Quantum bond vibrations in a C₂₂H₁₂ skeleton with six six-membered rings

In a Su–Schrieffer–Heeger model without Coulomb terms, 22 π electrons in all, each of spin ½, move on 22 carbon atoms, bonded along 1–2–3–4–5–6–1, 3–13–12–11–10–4, 5–7–8–9–10, 9–19–18–17–11, 12–14–15–16–17, 16–22–21–20–18. The one-electron matrix h has −t on each of the 27 bonds, and each t is the coordinate of its own untruncated oscillator, with the potential (t − 1)²/κ and the quantum ω. In units of an unstrained bond's hopping, κ = 0.5 and ω = 0.1. Enclose the ground energy E, counted from the free oscillators' zero-point energy.

Bounds are rounded outwards (lower ones down, upper ones up), and both terms of a bond's energy are rounded so as to lower it. The tables' gaps come from the printed numbers.

At t = 1, det(x + h) = (x¹¹ + x¹⁰ − 13x⁹ − 11x⁸ + 59x⁷ + 43x⁶ − 116x⁵ − 70x⁴ + 100x³ + 47x² − 30x − 10)(x¹¹ − x¹⁰ − 13x⁹ + 11x⁸ + 59x⁷ − 43x⁶ − 116x⁵ + 70x⁴ + 100x³ − 47x² − 30x + 10). The occupied Hückel levels are −2.626, −2.261, −1.966, −1.777, −1.534, −1.232, −1.210, −1.104, −0.875, −0.750, −0.291, which before rounding give −31.253. A Lewis structure that doubles 1–2, 3–13, 4–10, 5–6, 7–8, 9–19, 11–12, 14–15, 16–22, 17–18, 20–21, at t = 1.5, gives E ≤ −11·2.5 = −27.5.

At any geometry the electrons' energy is at least −tr|X|, with X = h − μ, and tr|X| ≤ tr(A + XA⁻¹X)/2 for every matrix A > 0. That is quadratic in the t's, so H lies above a set of softened harmonic oscillators. For μ = 0 and a diagonal A, each atom adds −A/2. A bond gains −ct², with c the mean of 1/A on its two atoms, and its ground energy is −c/(1 − κc) + (ω/2)(√(1 − κc) − 1).
A = 2.1, as in McClelland's bound, gives E ≥ −22·1.05 − 27(0.625 + 0.0064) = −40.1478. Better, take A = 1.9 on the twelve atoms with two bonds and 2.3 on the ten atoms with three bonds:
six bonds of type 2–2: c = 10/19, 1 − κc = 14/19, energy −0.7143 − 0.0071
twelve bonds of type 2–3: c = 210/437, 1 − κc = 332/437, energy −0.6326 − 0.0065
nine bonds of type 3–3: c = 10/23, 1 − κc = 18/23, energy −0.5556 − 0.0058
So E ≥ −(12·1.9 + 10·2.3)/2 − 6·0.7214 − 12·0.6391 − 9·0.5614 = −39.9502.

From above, relaxing the bonds to t = 1 + κp, with p the bond order, moves the levels to −3.35, −2.90, −2.54, −2.30, −1.99, −1.61, −1.59, −1.41, −1.11, −1.04, −0.43, at an elastic cost of 4.651. From the unrounded levels, that determinant gives E ≤ −35.887, and mixing in states with one phonon and one electron–hole pair gives E ≤ −35.955 (60 ms). The unrounded levels' HOMO–LUMO gap goes from 0.582 to 0.866. The tables give upper minus lower bound relative to the upper bound's gain over Hückel, here 4.702. The choice A = |X|, with μ at the Fermi level, makes the inequality exact at one geometry. At the relaxed one its diagonal is 1.79, 1.66, 2.07, 2.00, 2.04, 1.66, 1.71, 1.71, 2.05, 2.00, 2.00, 2.05, 1.59, 1.71, 1.71, 2.04, 2.00, 2.07, 1.59, 1.66, 1.79, 1.66. The first two rows are worked above, and each later bound is a separate certificate with a full matrix A.
A | E ≥ | gap
a number | −40.1478 | 89%
by number of bonds | −39.9502 | 85%
|X| with every t ≈ 1.29 | −36.236 | 6.0%
|X| at the relaxed geometry | −36.159 | 4.3%
optimized (20 ms) | −36.155 | 4.3%

At the relaxed geometry the comparison potential touches the true one and is convex, so for classical nuclei that geometry is the global minimum (to 10⁻⁶ in energy). The optimized A leaves frequencies of 0.71 to 0.89 times ω. Against the determinant it loses 0.268, 1.5% of that in the potential's minimum and 98.5% in zero-point energy, while the phonon admixture gains 0.068. Uncertified:
bonds | Hückel p | relaxed t | mean t in the lower bound
1–2, 20–21 | 0.69 | 1.35 | 1.35
1–6, 21–22 | 0.65 | 1.32 | 1.32
2–3, 18–20 | 0.56 | 1.28 | 1.28
3–4, 17–18 | 0.51 | 1.26 | 1.25
3–13, 18–19 | 0.56 | 1.27 | 1.28
4–5, 16–17 | 0.52 | 1.26 | 1.26
4–10, 11–17 | 0.55 | 1.27 | 1.27
5–6, 16–22 | 0.61 | 1.31 | 1.31
5–7, 8–9, 12–14, 15–16 | 0.49 | 1.23 | 1.23
7–8, 14–15 | 0.78 | 1.41 | 1.40
9–10, 11–12 | 0.49 | 1.24 | 1.24
9–19, 12–13 | 0.64 | 1.33 | 1.33
10–11 | 0.54 | 1.28 | 1.27

one change | range of relaxed t | E ≥, relaxed A | E ≥, optimized A | E ≤ | gap
ω = 0.03 | as above | −35.970 | −35.969 | −35.908 | 1.3%
ω = 0.3 | as above | −36.702 | −36.668 | −36.070 | 12%
ω = 0.5 | as above | −37.244 | −37.160 | −36.167 | 20%
ω = 1 | as above | −38.600 | −38.321 | −36.359 | 38%
κ = 0.1 | 1.05 to 1.08 | −32.240 | −32.240 | −32.193 | 5.0%
κ = 0.2 | 1.10 to 1.16 | −33.224 | −33.223 | −33.134 | 4.7%
κ = 0.3 | 1.14 to 1.24 | −34.204 | −34.202 | −34.074 | 4.5%
κ = 1.2 | 1.47 to 2.03 | −42.973 | −42.961 | −42.556 | 3.6%
κ = 1.5 | 1.55 to 2.31 | −45.894 | −45.878 | −45.402 | 3.4%